Random isotopes in a harmonic triangular lattice: the zero-point energy

Atoms of mass 1 (A) and 3 (B) on an infinite triangular lattice whose B atoms form a kagome net, with A atoms in its hexagons move in two dimensions. A spring along the unit vector d costs ½K(d·(x_i − x_j))², with K = 1 to first neighbours (3 springs per atom). Independently, with probability 1/2, each A atom has its mass multiplied by 1/9.
Bound the quantum ground-state energy per atom, e, with ħ = 1.

Bounds and ranges, including those in percent, are rounded outwards (lower ends down, upper ends up). Gaps and other percentages come from the printed bounds.

Let ξ = 1 or 9 be the factor on an A atom's inverse mass, so that ξ_k = ⟨ξᵏ⟩ = 5, 41, 365, 3281. With D the force-constant matrix in mass-weighted coordinates, e = ½ tr √D per atom. This is 1.122760 to 1.122969 if every ξ = 1, and 1.978901 to 1.979315 if every ξ = 9. It is jointly concave in the ξ's and, as a trace norm, jointly convex in their square roots. By Jensen's inequality, the uniform crystal with ξ = 5 gives e ≤ 1.65052, and that with ξ = 4 = ⟨√ξ⟩² gives e ≥ 1.54880. With Φ the force constants, D has the spectrum of D′ = √Φ M⁻¹ √Φ, which is linear in the ξ's. Raising one ξ lowers D′^(−1/2), and with it the slope of e in any other, so e is also concave in the probability. Two pure domains thus give e ≥ 1/2 × 1.122760 + 1/2 × 1.978901 ≥ 1.55083.

At most μ₀ = 2 modes per atom can have ω > 0. The moments μ_k = tr Dᵏ per atom are sums over closed walks on the atoms. Staying has the matrix weight Σ K ddᵀ/m, and stepping along a spring −K ddᵀ/m. Using one A atom j times brings a factor ξ_j:
μ₁ = 3/2 + (3/2)ξ₁ = 9
μ₂ = 11/6 + ξ₁ + (9/2)ξ₂ = 574/3
μ₃ = 181/72 + (13/8)ξ₁ + (9/2)ξ₂ + (27/2)ξ₃ = 184415/36
μ₄ = 100/27 + (47/18)ξ₁ + (15/2)ξ₂ + (1/3)ξ₁² + 18ξ₃ + (81/2)ξ₄ = 7548287/54

Now 2e sums ω over the modes, and μ_k sums ω²ᵏ. By Hölder's inequality, e ≤ ½√(μ₀μ₁) ≤ 2.1214 and e ≥ ½√(μ₁³/μ₂) ≥ 0.9759. Polynomials that are nonnegative for ω ≥ 0 and have no odd power beyond ω, summed over the modes, do better:
(ω − 1)²(ω − 5)²(ω² + 12ω + 41) = ω⁶ − 57ω⁴ + 1191ω² − 2160ω + 1025 ≥ 0, so 4320e ≤ 1025μ₀ + 1191μ₁ − 57μ₂ + μ₃, or e ≤ 1.6171.
ω(ω − 1.5)²(ω − 5)²(796ω³ + 10348ω² + 44671ω + 65910) = 796ω⁸ − 44282ω⁶ + 736429.75ω⁴ − 3913481.25ω² + 3707437.5ω ≥ 0, so 7414875e ≥ 3913481.25μ₁ − 736429.75μ₂ + 44282μ₃ − 796μ₄, or e ≥ 1.3339.

Such polynomials with n double roots need the moments up to μ_2n, and the best roots are Gauss nodes. The moments are exact, from an expansion in the fluctuations of ξ with the listed number of terms.
n | μ_2n/μ_(2n−1) | terms | e ≥ | e ≤ | gap/upper bound | seconds from n − 1 to n
2 | 27.3 | 792 | 1.427 | 1.610 | 11% | 0.006
3 | 27.3 | 2592 | 1.492 | 1.566 | 4.7% | 0.01
4 | 27.3 | 7650 | 1.523 | 1.563 | 2.6% | 0.03
5 | 27.3 | 21234 | 1.5397 | 1.5552 | 1.0% | 0.09
6 | 27.3 | 56094 | 1.5408 | 1.5543 | 0.87% | 0.2
8 | 27.4 | 374394 | 1.5468 | 1.5523 | 0.35% | 1
10 | 27.4 | 2377860 | 1.54907 | 1.55171 | 0.17% | 12
The moments haven't caught up with the lower bound from uniform crystals, and 1.55083 ≤ e ≤ 1.55171.

The random mixture lies at most 0.057% above two pure domains. At other probabilities, with n = 9 or the domains for the lower bound:
probability | μ₁ | μ₂ | e ≥ | e ≤ | excess over domains
0.1 | 4.2 | 662/15 | 1.20837 (domains) | 1.20934 | at most 0.080%
0.25 | 6 | 298/3 | 1.33679 (domains) | 1.33801 | at most 0.091%
0.75 | 12 | 850/3 | 1.76486 (domains) | 1.76618 | at most 0.075%
0.9 | 13.8 | 5078/15 | 1.89328 (domains) | 1.89447 | at most 0.063%